Rydberg blockade on a king's graph with vacancies (28 atoms), at detuning Δ = 1

28 atoms sit on a square grid of spacing 1 (dots are empty):
  1  2  3  .  .  4
  5  6  .  7  8  9
  . 10 11 12 13 14
 15 16 17 18  . 19
 20 21  . 22  . 23
 24 25 26 27 28  .
A radius of 1.6 blockades 64 pairs. No such pair may be doubly excited. In units of half the Rabi frequency, H = −Σ σˣᵢ − Δk on the allowed configurations, where k counts excited atoms and Δ = 1. Bound the lowest energy E₀.

Bounds, including those on Hψ/ψ, ⟨k⟩ and the cliques' levels, are rounded outwards (lower ones down, upper ones up). Widths come from the printed bounds.

Keeping the blockade only inside the cliques {1,2,5,6}, {3,7}, {4,8,9}, {10,15,16}, {11,12,17,18}, {13,14,19}, {20,21,24,25}, {22,26,27}, {23,28} enlarges the space, which can only lower the energy. Each clique is then a superatom whose drive grows as √size, with lowest level −(1 + √(1 + 4×4))/2 > −2.562, −(1 + √(1 + 4×3))/2 > −2.303 and −(1 + √(1 + 4×2))/2 = −2, so E₀ ≥ −3×2.562 − 4×2.303 − 2×2 = −20.898.

Off-diagonal elements are ≤ 0, so E₀ ≥ min Hψ/ψ for any ψ > 0 (Barta). The N(k) configurations with k excitations leave at most F(k) atoms free to be excited. Take ψ = 0.75ᵏ. Then Hψ/ψ (last column) is lowest for an excited set that leaves the most free:
k | N | such a set | its free atoms | F | −k/0.75 − k − 0.75F ≥
0 | 1 | {} | {1…28} | 28 | −21
1 | 28 | {4} | {1,2,3,5,6,7,10…28} | 25 | −21.09
2 | 314 | {1,3} | {4,8…28} | 22 | −21.17
3 | 1832 | {4,14,23} | {1,2,3,5,6,7,10,11,12,15,16,17,18,20,21,22,24,25,26,27} | 20 | −22
4 | 6049 | {4,14,23,27} | {1,2,3,5,6,7,10,11,12,15,16,17,18,20,21,24,25} | 17 | −22.09
5 | 11,560 | {1,3,4,14,23} | {10,11,12,15,16,17,18,20,21,22,24,25,26,27} | 14 | −22.17
6 | 12,631 | {1,3,4,14,23,27} | {10,11,12,15,16,17,18,20,21,24,25} | 11 | −22.25
7 | 7527 | {1,3,4,10,12,14,23} | {20,21,22,24,25,26,27} | 7 | −21.59
8 | 2199 | {1,3,4,10,12,14,22,23} | {20,21,24,25} | 4 | −21.67
9 | 238 | {1,3,4,10,12,14,20,22,23} | {} | 0 | −21
So this ψ gives E₀ ≥ −22.25. From above, ψ = 0.8ᵏ weights the rows by N×0.64ᵏ ≈ 1, 17.9, 129, 480, 1015, 1241, 868, 331, 61.9, 4.29. The unrounded weights give ⟨k⟩ ≥ 4.830, so E₀ ≤ −(1 + 2/0.8)⟨k⟩ ≤ −16.90.

Now let ψ be any function of k. Barta gives E₀ ≥ −21.96 if every ratio r(k) = ψ(k+1)/ψ(k) has F(k)r(k) ≤ 21.96 − k − k/r(k−1). Rounding each down:
  r(0) = 21.96/28 → 0.784
  r(1) = (21.96 − 1 − 1/0.784)/25 → 0.787
  r(2) = (21.96 − 2 − 2/0.787)/22 → 0.791
  r(3) = (21.96 − 3 − 3/0.791)/20 → 0.758
  r(4) = (21.96 − 4 − 4/0.758)/17 → 0.746
  r(5) = (21.96 − 5 − 5/0.746)/14 → 0.732
  r(6) = (21.96 − 6 − 6/0.732)/11 → 0.705
  r(7) = (21.96 − 7 − 7/0.705)/7 → 0.718
  r(8) = (21.96 − 8 − 8/0.718)/4 → 0.704
and finally 21.96 − 9 − 9/0.704 ≈ 0.18 ≥ 0. This is a tridiagonal eigenproblem with squared off-diagonals (k+1)F(k) = 28, 50, 66, 80, 85, 84, 77, 56, 36. Rayleigh's upper bound replaces F(k) by its mean (k+1)N(k+1)/N(k), giving 28, 2²×314/28 ≈ 44.9, 3²×1832/314 ≈ 52.5, 4²×6049/1832 ≈ 52.8, 5²×11560/6049 ≈ 47.8, 6²×12631/11560 ≈ 39.3, 7²×7527/12631 ≈ 29.2, 8²×2199/7527 ≈ 18.7, 9²×238/2199 ≈ 8.77.

Barta's and Rayleigh's bounds, each optimized separately, with parameters counted after symmetry and widths relative to the 8.8271 that driving provably gains below −9:
  ψ(k), from the two tridiagonal eigenvalues (9 parameters): [−21.9501, −16.9653], 56%
  a factor per excited atom (28 parameters, 0.9 s): [−20.7447, −17.6650], 35%
  × a function of k (36 parameters, 0.9 s): [−20.0649, −17.6781], 27%
  × a factor per free atom (61 parameters, 4 s): [−18.4698, −17.8051], 7.5%
  eigenvector (all 42,379 configurations, 0.3 s): [−17.8272, −17.8271]

Elsewhere ψ(k) gives [−6.05, −5.53] at Δ = −4, [−16.63, −12.90] at Δ = 0, [−28.27, −22.72] at Δ = 2 and [−181.77, −180.43] at Δ = 20. For large Δ the ends approach −9Δ − 36/Δ and −9Δ − 8.77/Δ.